Gap of a valence-bond solid of spin 2

An infinite chain repeats the sites A, B, of spins 2, 2. H = Σhᵢ has P(4) on AB and 2P(2) + P(3) + 3P(4) on BA, where P(J) projects two neighbours on total spin J. Bound the bulk gap Δ.

All bounds are rounded outwards (lower ones down, upper ones up). The percentage width comes from the printed bounds, as does the factor after “at least”, which is rounded down.

The ground state Ω has n = 1, 3 spin-½ singlets on AB, BA, which caps J at 3, 1, and is unique by the AKLT argument. With x = Sᵢ·Sᵢ₊₁:
AB: J = 0, 1, 2, 3, 4 has x = −6, −5, −3, 0, 4, so h = (x + 6)(x + 5)(x + 3)x/2520
BA: J = 0, 1, 2, 3, 4 has x = −6, −5, −3, 0, 4, so h = (x + 6)(x + 5)(3x² − 12x + 7)/210

Upper bounds. The single mode ΣuᵢSᵢᶻΩ is orthogonal to Ω. Sᵢᶻ raises a bond's total spin J by at most 1, so the bond costs K|uᵢ − uᵢ₊₁|², with K the product of the top J's probability, the mean squared matrix element and the first penalty. Correlations are ⟨SᵢᶻSⱼᶻ⟩ = (Sᵢ+1)(Sⱼ+1)/3 times −n/(n+2) for each bond between.
bond | J: probability | squared element | K | −n/(n+2)
AB | 0: 1/10, 1: 27/100, 2: 7/20, 3: 7/25 | 3 → 4: 3/7 | 3/25 | −1/3
BA | 0: 2/5, 1: 3/5 | 1 → 2: 7/6 | 7/5 | −3/5
For uᵢ = (−1)ⁱ a cell has energy 152/25 and squared norm 14, so Δ ≤ 76/175. Optimizing a plane wave that alters Ω's matrix-product tensors on 1, 2, 3 sites (10, 62, 202 parameters, 0.3 s) gives Δ ≤ 0.251, 0.215, 0.211 at a phase per cell of 0. On 2 sites, waves with Sᶻ = 0, 1, 2 give 0.215, 0.215, 0.561.

On three sites the penalized spins of the two bonds overlap by 6j symbols. The lowest sectors of h₁ + h₂ with several states in which both bonds can be penalized:
sites | total spin | bond spins | overlaps | least nonzero level
ABA | 2 | 4 × 2,3,4 | [[6√5/35,3√7/70,1/70]] | 2450E⁴ − 17150E³ + 40897E² − 38608E + 12348 = 0, E = 0.7231
ABA | 3 | 4 × 2,3,4 | [[3√10/14,√21/14,1/14]] | 98E⁴ − 686E³ + 1564E² − 1249E + 252 = 0, E = 0.3007
ABA | 4 | 4 × 2,3,4 | [[√110/14,√77/14,3/14]] | 98E³ − 686E² + 1504E − 993 = 0, E = 1.225
ABA | 5 | 4 × 3,4 | [[√3/2,1/2]] | 2E² − 10E + 11 = 0, E = (5 − √3)/2
BAB has the same least levels as ABA.
Over all sectors, listed or not, the nonzero levels are at least 0.3006 on ABA and BAB. As H² ≥ Σ(hᵢ + hᵢ₊₁)² − Σhᵢ², and h² is at most its largest weight times h, H² ≥ γH holds with γ, set by BA, equal to 0.3006 + 0.3006 − 3, which is not positive.

Lower bounds. Let εₘ be the least nonzero level of m consecutive terms with open ends. Terms more than 1 apart commute, so their products are ≥ 0, and ‖h‖ ≤ 3. Squaring the block and adding its translates, as Knabe did, then gives Δ ≥ (mεₘ − 3)/(m − 1), which no length below makes positive. More flexibly, a semidefinite program makes Σᵢⱼhᵢhⱼ/(m − |i − j|) − γΣhᵢ/m + Y⊗1 − 1⊗Y ≥ 0 on the block, where Y acts on the excited states of m − 1 terms, within each total spin. Over all translates Y cancels and only distant products are missing, so H² ≥ γH and Δ ≥ γ.
m | largest matrix | εₘ ≥ | its total spin and sites | unknowns in Y | γ | seconds
2 | 5 | 0.3006 | 3, ABA | 4 | fails (≈ −0.66) | 0.05
3 | 17 | 0.2770 | 2, ABAB | 68 | 0.0842 | 0.2
4 | 70 | 0.2556 | 3, ABABA | 1103 | 0.197 | 2
5 | 295 | 0.2530 | 3, ABABAB | – | not run | 0.5

What mattered at m = 4. Each version of that inequality is limited by a worst block state (uncertified), whose products at distance 0, 1, … add up to about the best γ, in units of its energy. With Y = 0 it has 18, 32, 32, 18% of its energy on successive terms (averaged over degenerate states), whereas Y forces equal shares, on average over where the block starts.
version | % of its energy in the leading parts of h | products by distance | γ
Y = 0 | AB(4): 65, BA(2): 29, BA(3): 6, the rest: <1 | 1.292, −1.464, 0.155, 0.003 | none
no products beyond distance 1 | AB(4): 63, BA(2): 30, BA(3): 7, the rest: <1 | 1.304, −1.453 | none
full | AB(4): 69, BA(2): 27, BA(3): 4, the rest: <1 | 1.269, −1.247, 0.168, 0.008 | 0.197

So 0.197 ≤ Δ ≤ 0.211, a width of 6.6% of the upper bound. The bound from the best explicit u above is too high by a factor of at least 2.0.